Sharing the kinetic energy among the terms of the potential 10√r + 0.25r + r²

In the continuum in three dimensions, H = −∇² + V(r) (ħ = 1, mass ½), with V(r) = 10√r + 0.25r + r². Bound the lowest level E for ℓ = 1, ℓ = 3 and ℓ = 5 by splitting H into three one-term problems. Errors, in brackets, are relative to the kinetic energy.

Bounds are rounded outwards (lower ones down, upper ones up), and the scaled levels ε are rounded down. Errors come from the printed numbers.

Give each term a share x of T = −∇². The lowest level of a sum is at least the sum of the lowest levels, which by scaling are 10^(4/5) x^(1/5) ε for 10√r, 0.25^(2/3) x^(1/3) ε for 0.25r and √x ε for r². Each ε is the level for coefficients of unit size. It depends on λ, where the centrifugal term is (λ² − ¼)/r². For r², ε = 2 + 2λ. Validated node counts bound ε from below in the other cases. The best shares make ⟨T⟩ equal in the pieces' own ground states. Next, λ²/r² can have its own shares y, so that a piece's kinetic part is proportional to x(−d²/dr² − 1/(4r²)) + yλ²/r², and its own λ is λ√(y/x). The best y make the pieces agree on ⟨1/r²⟩ too. Moments are uncertified, as is a piece's slack, which is its energy in the true state minus its lowest level. Errors are measured from the middle of the true level's interval.

For ℓ = 1, λ = 1.5, and the true level has 16.580852 < E < 16.580853, ⟨T⟩ ≈ 4.26 and ⟨1/r²⟩ ≈ 1.20. With ε = 2.30049, 3.36125 and 5, equal shares give 11.652 + 0.925 + 2.887, or E ≥ 15.46 (26%), and ⟨T⟩ ≈ 6.99, 0.925 and 4.33. Shares 0.6202, 0.0338 and 0.346 give 13.1925 + 0.4313 + 2.9411, or E ≥ 16.564 (0.40%), with ⟨T⟩ ≈ 4.25, 4.25 and 4.25, and ⟨1/r²⟩ ≈ 1.23, 1.19 and 1.13. With both kinds of share:
term | x | y | own λ | ε | level | ⟨1/r²⟩ | share of slack
10√r | 0.556 | 0.6564 | 1.6298 | 2.35149 | 13.19344 | 1.20 | 44%
0.25r | 0.034 | 0.0336 | 1.4912 | 3.3529 | 0.43106 | 1.20 | under 1%
r² | 0.41 | 0.31 | 1.3043 | 4.60861 | 2.95095 | 1.20 | 56%
This sums to E ≥ 16.5754 (0.13%), so y removes 68% of the error. The radial function r exp(−½(r/b)²) has ⟨H⟩ ≈ 2.5/b² + 12.09893√b + 0.376126b + 2.5b². At b = 0.766 that is 4.2607 + 10.5892 + 0.2881 + 1.4669, so E ≤ 16.605 (0.57%). The radial function r exp(−½(r/b)^1.7) has ⟨H⟩ ≈ 1.7154006/b² + 13.2489186√b + 0.452808b + 3.676372b². At b = 0.634 that is 4.267633 + 10.549334 + 0.287080 + 1.477740, so E ≤ 16.58179 (0.022%).

For ℓ = 3, λ = 3.5, and the true level has 23.0373912 < E < 23.0373913, ⟨T⟩ ≈ 6.55 and ⟨1/r²⟩ ≈ 0.426. With ε = 2.95445, 5.05092 and 9, equal shares give 14.964 + 1.390 + 5.196, or E ≥ 21.55 (23%), and ⟨T⟩ ≈ 8.98, 1.39 and 7.79. Shares 0.4944, 0.0326 and 0.473 give 16.1917 + 0.6403 + 6.1897, or E ≥ 23.021 (0.25%), with ⟨T⟩ ≈ 6.55, 6.55 and 6.54, and ⟨1/r²⟩ ≈ 0.435, 0.428 and 0.415. With both kinds of share:
term | x | y | own λ | ε | level | ⟨1/r²⟩
10√r | 0.41 | 0.5171 | 3.9306 | 3.06948 | 16.20398 | 0.425
0.25r | 0.031 | 0.0329 | 3.6057 | 5.13197 | 0.63978 | 0.426
r² | 0.559 | 0.45 | 3.1403 | 8.28056 | 6.19107 | 0.426
This sums to E ≥ 23.0348 (0.040%), so y removes 84% of the error. The radial function r³ exp(−½(r/b)^1.8) has ⟨H⟩ ≈ 3.3544073/b² + 15.3224741√b + 0.59647226b + 6.0503638b². At b = 0.716 that is 6.5431933 + 12.9653847 + 0.4270741 + 3.1017553, so E ≤ 23.037408 (0.00026%).

For ℓ = 5, λ = 5.5, and the true level has 28.716976 < E < 28.716977, ⟨T⟩ ≈ 8.75 and ⟨1/r²⟩ ≈ 0.248. With ε = 3.44244, 6.49301 and 13, equal shares give 17.436 + 1.787 + 7.506, or E ≥ 26.72 (23%), and ⟨T⟩ ≈ 10.5, 1.79 and 11.3. Shares 0.417, 0.0308 and 0.5522 give 18.2345 + 0.8077 + 9.6603, or E ≥ 28.702 (0.17%), with ⟨T⟩ ≈ 8.75, 8.74 and 8.75, and ⟨1/r²⟩ ≈ 0.253, 0.249 and 0.245. With both kinds of share:
term | x | y | own λ | ε | level | ⟨1/r²⟩
10√r | 0.33 | 0.432 | 6.2929 | 3.60972 | 18.24636 | 0.248
0.25r | 0.028 | 0.0312 | 5.8058 | 6.69917 | 0.80730 | 0.248
r² | 0.642 | 0.5368 | 5.0292 | 12.0584 | 9.66178 | 0.248
This sums to E ≥ 28.7154 (0.018%), so y removes 89% of the error. The radial function r⁵ exp(−½(r/b)^1.8) has ⟨H⟩ ≈ 4.664795/b² + 17.0777236√b + 0.737192b + 9.071676b². At b = 0.73 that is 8.753603 + 14.591213 + 0.538150 + 4.834296, so E ≤ 28.71727 (0.0034%).